Building the Kantorovich potential of three electrons on 10 sites of a square lattice

A finite lattice model has three electrons, at most two per site. The sites are A (1,0), B (1,1), C (1,2), D (2,2), E (3,2), F (1,3), G (2,3), H (0,4), J (1,4), K (2,4):

    A
    B
    C D E
    F G
  H J K

The screened pair energy 120 exp(−r/3)/r is rounded to w = 86, 53, 31, 25, 17, 15, 13, 10, 8, 7 at squared distances r² = 1, 2, 4, 5, 8, 9, 10, 13, 16, 17. A pair on one site has w = 130. The mean occupations are ρ = A 0.1, B 0.15, C 0.3, D 0.2, E 0.15, F 0.55, G 0.3, H 0.6, J 0.4, K 0.25. A plan is a mixture of configurations (lists of occupied sites) with these means, and V is the least mean repulsion of any plan. No quantum state with these occupations has less.

The pair energies are
    A   B   C   D   E   F   G   H   J   K
A 130  86  31  25  17  15  13   7   8   7
B     130  86  53  25  31  25  13  15  13
C         130  86  31  86  53  25  31  25
D             130  86  53  86  17  25  31
E                 130  25  53  10  17  25
F                     130  86  53  86  53
G                         130  25  53  86
H                             130  86  31
J                                 130  86
K                                     130

Given any potential u on the sites, call a configuration's repulsion minus its sum of u its net energy. If c is the lowest of the 210 net energies, averaging gives V ≥ c + Σ u_i ρ_i. Start from the Hartree potential Σ_j w_ij ρ_j, rounded: u = A 64, B 110, C 174, D 158, E 100, F 223, G 190, H 172, J 208, K 161. The lowest is CGJ, with c = 137 − 174 − 190 − 208 = −435, so V ≥ −435 + 528 = 93.

If every lowest configuration has at most k electrons in a set S, but ρ(S) > k, raising u on S by δ gains δ(ρ(S) − k), until a fuller configuration ties. Each step scans many sets for an S with a large gain. It lists the configurations that are lowest, then one that ties with them soonest and its present net energy.
1. S = ABE has ρ = 0.4 but gets none from CGJ. BGJ has 1 there, at 93 − 110 − 190 − 208 = −415, so δ = 20. Now u = (84, 130, 174, 158, 120, 223, 190, 172, 208, 161), c = −435, V ≥ 101.
2. S = AFK has ρ = 0.9 but gets none from BGJ, CGJ. DFH has 1 there, at 123 − 158 − 223 − 172 = −430, so δ = 5. Now u = (89, 130, 174, 158, 120, 228, 190, 172, 208, 166), c = −435, V ≥ 105.5.
3. S = A has ρ = 0.1 but gets none from BGJ, CGJ, DFH. AFJ has 1 there, at 109 − 89 − 228 − 208 = −416, so δ = 19. Now u = (108, 130, 174, 158, 120, 228, 190, 172, 208, 166), c = −435, V ≥ 107.4.
4. S = EK has ρ = 0.4 but gets none from AFJ, BGJ, CGJ, DFH. EFH has 1 there, at 88 − 120 − 228 − 172 = −432, so δ = 3. Now u = (108, 130, 174, 158, 123, 228, 190, 172, 208, 169), c = −435, V ≥ 108.6.
5. S = FGK has ρ = 1.1 but gets 1 from AFJ, BGJ, CGJ, DFH, EFH. FHK has 2 there, at 137 − 228 − 172 − 169 = −432, so δ = 3. Now u = (108, 130, 174, 158, 123, 231, 193, 172, 208, 172), c = −438, V ≥ 108.9.
6. S = ABCH has ρ = 1.15 but gets 1 from AFJ, BGJ, CGJ, DFH, EFH, FHK. CHK has 2 there, at 81 − 174 − 172 − 172 = −437, so δ = 1. Now u = (109, 131, 175, 158, 123, 231, 193, 173, 208, 172), c = −439, V ≥ 109.05.

The lowest configurations can now be mixed into ρ, and such a plan attains the bound:
probability | configuration | repulsion | sum of u
0.2 | DFH | 53 + 17 + 53 = 123 | 562
0.15 | BGJ | 25 + 15 + 53 = 93 | 532
0.15 | CGJ | 53 + 31 + 53 = 137 | 576
0.15 | CHK | 25 + 25 + 31 = 81 | 520
0.15 | EFH | 25 + 10 + 53 = 88 | 527
0.1 | AFJ | 15 + 8 + 86 = 109 | 548
0.1 | FHK | 53 + 53 + 31 = 137 | 576
Hence V = 0.2·123 + 0.15·93 + 0.15·137 + 0.15·81 + 0.15·88 + 0.1·109 + 0.1·137 = 109.05, which is 154.88 below the mean field, ½Σ_ij w_ij ρ_i ρ_j = 263.93. Relative to that 154.88, the gap was 10% initially, 5.2% after step 1, 1.1% after step 3 and 0.097% after step 5.